Sharing out the kinetic energy in H₆⁵⁺ as a centred square pyramid

Nucleus 1 (charge 1) is at (0,0,0); nuclei 2–5 (charge 1) are at height z = 0, 4 from the z axis, at azimuths 0°, 90°, 180° and 270°; nucleus 6 (charge 1) is at (0,0,3.2). They are held fixed. An electron in ℝ³, at distances r₁, …, r₆ from them, has H = −½Δ − 1/r₁ − … − 1/r₆ in atomic units. How well do fragments of fewer than 6 nuclei bound its ground energy E from below?

Bounds are rounded outwards (lower ones down, upper ones up). Gaps, and the percentages of them closed, come from the printed bounds.

The point group C₄v makes the sites within {2–5} equivalent. The distances are
site | to 1 | to 2 | to 3 | to 4 | to 5 | to 6
1 | 0 | 4 | 4 | 4 | 4 | 3.2
2 | 4 | 0 | 5.66 | 8 | 5.66 | 5.12
6 | 3.2 | 5.12 | 5.12 | 5.12 | 5.12 | 0

If H is an average of Hamiltonians with charges on fewer sites, E is at least the average of their ground energies, since H's ground state is a trial state for each of these fragments. If each fragment's weight is shared among its images under C₄v, it's enough to match the total charges 1 on {1}, 4 on {2–5} and 1 on {6}. Single atoms do best with charge 6 each and the weights 1/6, 2/3 and 1/6, which gives E ≥ −18. For more sites, a search with linear programs picks weights, and charges in steps of 0.5. Pairs are certified in spheroidal coordinates, larger fragments by Birman–Schwinger.

With nearest-neighbour pairs:
−½Δ − 4/r₁ − 5/r₂ (sites 4 apart) ≥ −13.501, weight 1/4
−½Δ − 5/r₂ ≥ −12.5, weight 11/20
−½Δ − 5/r₆ ≥ −12.5, weight 1/5
The charges add up: (1/4)(4) = 1 on {1}; (1/4)(5) + (11/20)(5) = 4 on {2–5}; (1/5)(5) = 1 on {6}. So E ≥ −(1/4)(13.501) − (11/20)(12.5) − (1/5)(12.5) ≥ −12.751.

With all pairs:
−½Δ − 3/r₁ − 3/r₆ (sites 3.2 apart) ≥ −5.445, weight 1/3
−½Δ − 3/r₂ − 3/r₄ (sites 8 apart) ≥ −4.876, weight 2/3
The charges add up: (1/3)(3) = 1 on {1}; (2/3)(6) = 4 on {2–5}; (1/3)(3) = 1 on {6}. So E ≥ −(1/3)(5.445) − (2/3)(4.876) ≥ −5.066.

With triples:
−½Δ − 2/r₁ − 2/r₂ − 2/r₄ (sites 4, 4, 8 apart) ≥ −3.021, weight 1/2
−½Δ − 2/r₂ − 2/r₄ − 2/r₆ (sites 8, 5.12, 5.12 apart) ≥ −2.819, weight 1/2
The charges add up: (1/2)(2) = 1 on {1}; (1/2)(4) + (1/2)(4) = 4 on {2–5}; (1/2)(2) = 1 on {6}. So E ≥ −(1/2)(3.021) − (1/2)(2.819) ≥ −2.920.

With quadruples:
−½Δ − 1.5/r₁ − 1.5/r₂ − 1.5/r₃ − 1.5/r₄ (sites 4, 4, 4, 5.66, 8, 5.66 apart) ≥ −2.271, weight 1/3
−½Δ − 1.5/r₁ − 1.5/r₂ − 1.5/r₄ − 1.5/r₆ (sites 4, 4, 3.2, 8, 5.12, 5.12 apart) ≥ −2.381, weight 1/3
−½Δ − 1.5/r₂ − 1.5/r₃ − 1.5/r₄ − 1.5/r₆ (sites 5.66, 8, 5.12, 5.66, 5.12, 5.12 apart) ≥ −2.053, weight 1/3
The charges add up: (1/3)(1.5) + (1/3)(1.5) = 1 on {1}; (1/3)(4.5) + (1/3)(3) + (1/3)(4.5) = 4 on {2–5}; (1/3)(1.5) + (1/3)(1.5) = 1 on {6}. So E ≥ −(1/3)(2.271) − (1/3)(2.381) − (1/3)(2.053) ≥ −2.235.

All 6 nuclei together, with 15 Sturmian shells each, give −1.8411 ≤ E ≤ −1.8345 in 2.3 s. Gaps are measured from −1.8345.
fragments | site sets tried | lower | gap/(−E) | previous gap closed | added time
atoms | 3 | −18 | 881% | – | –
nearest-neighbour pairs | 2 | −12.751 | 595% | 32% | 0.5 s
all pairs | 5 | −5.066 | 176% | 70% | 0.3 s
triples | 6 | −2.920 | 59% | 66% | 6.5 s
quadruples | 5 | −2.235 | 22% | 63% | 13 s

By weight, the chosen pairs are 6.40 apart, against 5.22 over all 15 pairs. Searching again without one pair and its equivalents takes −5.066 to −5.124 for {2,4} and −5.072 for {1,6}. The pair bound lets each fragment choose its own state, with these uncertified moments:
state | ⟨−½Δ⟩ | ⟨1/r⟩ at 1 | ⟨1/r⟩ at 2–5 | ⟨1/r⟩ at 6
{1,6}, charges 3, 3 | 4.46 | 1.65 | – | 1.65
{2,4}, charges 3, 3 | 4.50 | – | 1.56 | –
all 6 | 0.47 | 0.913 | 0.248 | 0.405
On average they pay 4.49 of kinetic energy for 9.56 of attraction, where the real state pays 0.47 for 2.3.

The nuclei repel by at least 3.050, so the −2.920 from triples, unlike the atoms' bound, puts this geometry above −0.5, the energy of hydrogen and 5 distant bare nuclei.